Is there a complete gap above band 1 of a square lattice with plane group p4mm?

An atom in the infinite continuum has H = −∇² + V with

V = 4 (cos 2x + cos 2y) − 3 (cos 2x cos y + cos x cos 2y).

Lengths are in units of a/2π and energies of (2πħ/a)²/2m, for a square of side a. Reciprocal vectors G = (h, j) have integer entries, and |G|² = h² + j². Bound Δ = min E₂(k) − max E₁(k), over the whole Brillouin zone of the primitive cell.

Bounds are rounded outwards (lower ones down, upper ones up), and squared distances are rounded up. Percentages and bounds on Δ come from the printed numbers, unless marked “before rounding” or “by slope”.

Term by term V ≥ −(4×2 + 3×2) = −14, and subdividing the cell proves V ≥ v = −8.51. Treated as separate oscillators (uncertified), the wells give no gap above band 1, to the digits shown.

well at (in units of π) | per primitive cell | V | curvatures κ | quanta √(2κ) | lowest level
(0.55, 0.55) | 4 | −8.50 | 13.7, 21.2 | 5.23, 6.51 | −2.63

Symmetry and time reversal leave 1/8 of the zone, a triangle with corners Γ = (0, 0), X = (1/2, 0) and M = (1/2, 1/2), where |k|² ≤ 1/2. Plane waves up to a cutoff give upper bounds. On the rest H(k) ≥ d(G) = (|G| − |k|max)² − 8.51. If every d exceeds −3.1, subtracting Σ V|G⟩⟨G|V/(d + 3.1) over them (Schur) gives a lower matrix, whose levels below −3.1 are lower bounds at every k. Where a coarse search puts the edges, the two matrices give:

G² up to | waves | least d | E₁ at M | E₂ at X
2 | 9 | (√4 − 0.707)² − 8.51 ≈ −6.8 | ≤ −2.060, no lower bound | ≤ −1.288, no lower bound
5 | 21 | (√8 − 0.707)² − 8.51 ≈ −4.0 | ≤ −2.702, no lower bound | ≤ −2.499, no lower bound
13 | 45 | (√16 − 0.707)² − 8.51 ≈ 2.3 | [−3.613, −3.264] | [−3.490, −3.151]
29 | 97 | (√32 − 0.707)² − 8.51 ≈ 16.0 | [−3.3719, −3.3672] | [−3.2664, −3.2625]
53 | 177 | (√58 − 0.707)² − 8.51 ≈ 39.2 | [−3.370320, −3.370296] | [−3.264944, −3.264931]
90 | 293 | (√97 − 0.707)² − 8.51 ≈ 75.1 | [−3.370315, −3.370314] | [−3.264941, −3.264940]

With 293 waves, the symmetry points and corners show that Δ ≤ −3.264 + 3.371 = 0.107:

k | levels for V = 0 | E₁ | E₂
Γ | 0, 1 (×4) | [−3.406, −3.405] | [−3.243, −3.242]
X | 1/4 (×2) | [−3.388, −3.387] | [−3.265, −3.264]
M | 1/2 (×4) | [−3.371, −3.370] | [−3.248, −3.247]

In between, use that H(k) − |k|² is affine in k. Cut the domain into six cells and freeze the lowest state of each centre. Its energy is at least E₁ and convex in k, so the corners prove E₁ ≤ −3.350:

corners | top Ritz value there
Γ, (1/4, 0), (1/4, 1/4) | −3.375, −3.385, −3.357
(1/4, 0), (3/8, 1/8), (1/4, 1/4) | −3.382, −3.381, −3.373
(1/4, 0), X, (3/8, 1/8) | −3.379, −3.367, −3.382
(1/4, 1/4), X, (1/2, 1/4) | −3.352, −3.354, −3.364
(1/4, 1/4), (1/2, 1/4), (3/8, 3/8) | −3.370, −3.359, −3.368
(3/8, 3/8), (1/2, 1/4), M | −3.367, −3.360, −3.350

For E₂, cut the domain afresh, and in each cell add to the lower matrix a large multiple of the projector on the centre's lowest state. That has rank one, so the least eigenvalue μ is still at most E₂. For any point c, μ − |k − c|² is concave in k, so its least value at the corners bounds the whole cell. With rounded entries this gives E₂ ≥ −3.292:

corners | μ there | c | squared distance to c | least difference
Γ, (1/4, 0), (1/4, 1/4) | −3.250, −3.255, −3.253 | (0.13, 0.12) | 0.032, 0.029, 0.032 | −3.285
(1/4, 0), (3/8, 1/8), (1/4, 1/4) | −3.254, −3.262, −3.249 | (0.29, 0.12) | 0.016, 0.008, 0.019 | −3.270
(1/4, 0), X, (3/8, 1/8) | −3.259, −3.272, −3.260 | (0.4, 0) | 0.023, 0.010, 0.017 | −3.282
(1/4, 1/4), (3/8, 1/8), (1/2, 1/4) | −3.251, −3.260, −3.264 | (0.4, 0.24) | 0.023, 0.014, 0.011 | −3.275
(1/4, 1/4), (1/2, 1/4), M | −3.258, −3.260, −3.261 | (0.38, 0.38) | 0.034, 0.032, 0.029 | −3.292
(3/8, 1/8), X, (1/2, 1/4) | −3.262, −3.266, −3.258 | (0.5, 0.11) | 0.016, 0.013, 0.020 | −3.279

Conversely, E₁ ≥ −3.37031498 at M and E₂ ≤ −3.26494078 at X, so Δ ≤ 0.10537420. The slack is the distance to that, as a share of its size. Now bisect the worst cell repeatedly, each half keeping its parent's bound if that is better. Here the corner values and distances aren't rounded. For comparison, the last column uses only that √(E + 8.51) has slope at most 1 in k, with at least as many cells.

cells | max E₁ ≤ | min E₂ ≥ | Δ ≥ | slack | time | Δ ≥, by slope
1 + 1 | −3.226 | −3.404 | −0.178 | 269% | 79 ms | −3.262
6 + 6 | −3.350 | −3.291 | 0.059 | 44% | 0.5 s | −1.557
24 + 24 | −3.3693 | −3.2667 | 0.1026 | 2.6% | 1.9 s | −0.713
100 + 100 | −3.37031495 | −3.26494085 | 0.10537410 | 9.5×10⁻⁵% | 8.1 s | −0.286

So 0.10537410 ≤ Δ ≤ 0.10537420, and the gap is complete. Before rounding, the cutoff's uncertainty in the two levels behind the upper bound makes up 37% of this interval. Discarding the cells whose bounds rule them out puts the maximum within 0.00078 of M and the minimum within 0.0028 of X, up to symmetry, so the gap is indirect.

The same proof at other depths gives:

V scaled by | max E₁ | min E₂ | Δ
0.25 | [0.029, 0.030] | [−0.032, −0.030] | [−0.062, −0.059]
0.5 | [−0.915, −0.914] | [−0.836, −0.835] | [0.078, 0.080]
0.75 | [−2.074, −2.073] | [−1.962, −1.961] | [0.111, 0.113]
1 | [−3.37031498, −3.37031495] | [−3.26494085, −3.26494078] | [0.10537410, 0.10537420]

The gap opens between 0.25 and 0.5 times this depth.